Temple's inequality for a three-term power-law potential in three dimensions

(a) A particle in three dimensions has H = −∇² + V with V = 9r³ − r − 6/r (ħ²/2m = 1). E₀ is its lowest energy. Enclose E₀ from the mean and variance of H in simple states, with a proved bound on the next level.
(b) As in (a), with V = 9r³ − 4r − 6/r.
(c) As in (a), with V = 9r³ − 9r − 6/r.

Bounds are rounded outwards (lower ones down, upper ones up), and energy variances are rounded up. Gaps and percentages come from the rounded numbers as printed.

(a) The ground state has no node, so work among radial states. Here ∇²ψ = ψ″ + 2ψ′/r, with weight r².

Let E₁ be the next level in this sector. The Coulomb potential V₀ = −12/r has levels eₙ = −36/(n + 1)². Since
  r(V − V₀ − 32/3) = 9r⁴ − r² − 32r/3 + 6 = (r − 2/3)²(9r² + 12r + 9) + 2(r − 1)² ≥ 0
min–max gives E₁ ≥ −9 + 32/3 = 5/3.

If E₁ ≥ ρ, then (H − E₀)(H − ρ) ≥ 0, so a state of mean energy η < ρ and variance σ² gives Temple's bounds η − σ²/(ρ − η) ≤ E₀ ≤ η. Take ρ = 5/3.

For ψ = (1 + 3r/2)φ with φ = e^(−9r/2), (H + 8)ψ = (27r⁴/2 + 9r³ − 3r²/2 − 155r/8 + 23/4)φ. Averaging over the normalized φ², ⟨rⁿ⁺¹⟩/⟨rⁿ⟩ = (n + 3)/9, so ⟨r⟩ = 1/3, ⟨r²⟩ = 4/27, ⟨r³⟩ = 20/243, ⟨r⁴⟩ = 40/729, ⟨r⁵⟩ = 280/6561, ⟨r⁶⟩ = 2240/59049, ⟨r⁷⟩ = 2240/59049 and ⟨r⁸⟩ = 22400/531441. Then
  ‖ψ‖² = ⟨9r²/4 + 3r + 1⟩ = 1/3 + 1 + 1 = 7/3
  (ψ, (H + 8)ψ) = ⟨81r⁵/4 + 27r⁴ + 27r³/4 − 489r²/16 − 43r/4 + 23/4⟩ = 70/81 + 40/27 + 5/9 − 163/36 − 43/12 + 23/4 = 175/324
  ‖(H + 8)ψ‖² = ⟨729r⁸/4 + 243r⁷ + 81r⁶/2 − 4401r⁵/8 − 765r⁴/4 + 1293r³/8 + 22921r²/64 − 3565r/16 + 529/16⟩ = 5600/729 + 2240/243 + 1120/729 − 5705/243 − 850/81 + 2155/162 + 22921/432 − 3565/48 + 529/16 = 37391/3888
so η = −8 + (175/324)/(7/3) = −839/108 and σ² = (37391/3888)/(7/3) − (25/108)² < 4.07. Thus E₀ ≥ −839/108 − 4.07/(5/3 + 839/108) > −8.20.

So −8.20 ≤ E₀ ≤ −7.76, a gap of 3.7% of the kinetic energy (11.9). Numerically (uncertified) E₀ ≈ −7.869. On the same scale the lower bound misses it by 2.8%, and the upper by 0.92%. Weinstein's η − σ, which is first order in σ, gives only E₀ ≥ −9.79 for this state.

(b) The Coulomb potential V₀ = −12/r has levels eₙ = −36/(n + 1)². Since
  r(V − V₀ − 43/5) = 9r⁴ − 4r² − 43r/5 + 6 = 9(r² − 1/2)² + 5(r − 43/50)² + 13/250 ≥ 0
min–max gives E₁ ≥ −9 + 43/5 = −2/5.

Take ρ = −2/5.

For ψ = φ = e^(−7r/2), (H + 49/4)ψ = (9r³ − 4r + 1/r)φ. Averaging over the normalized φ², ⟨rⁿ⁺¹⟩/⟨rⁿ⟩ = (n + 3)/7, so ⟨1/r²⟩ = 49/2, ⟨1/r⟩ = 7/2, ⟨r⟩ = 3/7, ⟨r²⟩ = 12/49, ⟨r³⟩ = 60/343, ⟨r⁴⟩ = 360/2401 and ⟨r⁶⟩ = 2880/16807. Then
  (ψ, (H + 49/4)ψ) = ⟨9r³ − 4r + 1/r⟩ = 540/343 − 12/7 + 7/2 = 2305/686
  ‖(H + 49/4)ψ‖² = ⟨81r⁶ − 72r⁴ + 34r² − 8 + 1/r²⟩ = 233280/16807 − 25920/2401 + 408/49 − 8 + 49/2 = 938199/33614
so η = −49/4 + 2305/686 = −12197/1372 and σ² = 938199/33614 − (2305/686)² < 16.7. Thus E₀ ≥ −12197/1372 − 16.7/(−2/5 + 12197/1372) > −10.86.

For ψ = (1 + 3r/2)φ with φ = e^(−9r/2), (H + 9)ψ = (27r⁴/2 + 9r³ − 6r² − 167r/8 + 27/4)φ. Averaging over the normalized φ², ⟨rⁿ⁺¹⟩/⟨rⁿ⟩ = (n + 3)/9, so ⟨r⟩ = 1/3, ⟨r²⟩ = 4/27, ⟨r³⟩ = 20/243, ⟨r⁴⟩ = 40/729, ⟨r⁵⟩ = 280/6561, ⟨r⁶⟩ = 2240/59049, ⟨r⁷⟩ = 2240/59049 and ⟨r⁸⟩ = 22400/531441. Then
  ‖ψ‖² = ⟨9r²/4 + 3r + 1⟩ = 1/3 + 1 + 1 = 7/3
  (ψ, (H + 9)ψ) = ⟨81r⁵/4 + 27r⁴ − 597r²/16 − 43r/4 + 27/4⟩ = 70/81 + 40/27 − 199/36 − 43/12 + 27/4 = −5/324
  ‖(H + 9)ψ‖² = ⟨729r⁸/4 + 243r⁷ − 81r⁶ − 5373r⁵/8 − 315r⁴/2 + 372r³ + 22705r²/64 − 4509r/16 + 729/16⟩ = 5600/729 + 2240/243 − 2240/729 − 6965/243 − 700/81 + 2480/81 + 22705/432 − 1503/16 + 729/16 = 44023/3888
so η = −9 + (−5/324)/(7/3) = −6809/756 and σ² = (44023/3888)/(7/3) − (5/756)² < 4.86. Thus E₀ ≥ −6809/756 − 4.86/(−2/5 + 6809/756) > −9.58.

So −9.58 ≤ E₀ ≤ −9.00, a gap of 5.2% of the kinetic energy (11.1). Numerically (uncertified) E₀ ≈ −9.135. On the same scale the lower bounds −10.86 and −9.58 miss it by 16% and 4.0%, and the upper bounds −8.88 and −9.00 by 2.3% and 1.2%. Weinstein's η − σ, which is first order in σ, gives only E₀ ≥ −11.22 for the last state.

(c) The Coulomb potential V₀ = −10/r has levels eₙ = −25/(n + 1)². Since
  r(V − V₀ − 7/3) = 9r⁴ − 9r² − 7r/3 + 4 = 9(r² − 7/12)² + (3/2)(r − 7/9)² + 13/432 ≥ 0
min–max gives E₁ ≥ −25/4 + 7/3 = −47/12.

Take ρ = −47/12.

For ψ = φ = e^(−3r), (H + 9)ψ = (9r³ − 9r)φ. Averaging over the normalized φ², ⟨rⁿ⁺¹⟩/⟨rⁿ⟩ = (n + 3)/6, so ⟨r⟩ = 1/2, ⟨r²⟩ = 1/3, ⟨r³⟩ = 5/18, ⟨r⁴⟩ = 5/18 and ⟨r⁶⟩ = 35/81. Then
  (ψ, (H + 9)ψ) = ⟨9r³ − 9r⟩ = 5/2 − 9/2 = −2
  ‖(H + 9)ψ‖² = ⟨81r⁶ − 162r⁴ + 81r²⟩ = 35 − 45 + 27 = 17
so η = −9 − 2 = −11 and σ² = 17 − 2² = 13. Thus E₀ ≥ −11 − 13/(−47/12 + 11) = −1091/85 > −12.84.

So −12.84 ≤ E₀ ≤ −11.00, a gap of 19% of the kinetic energy (9.73). Numerically (uncertified) E₀ ≈ −11.359. On the same scale the lower bound misses it by 15%, and the upper by 3.7%. Weinstein's η − σ, which is first order in σ, gives only E₀ ≥ −14.61 for this state.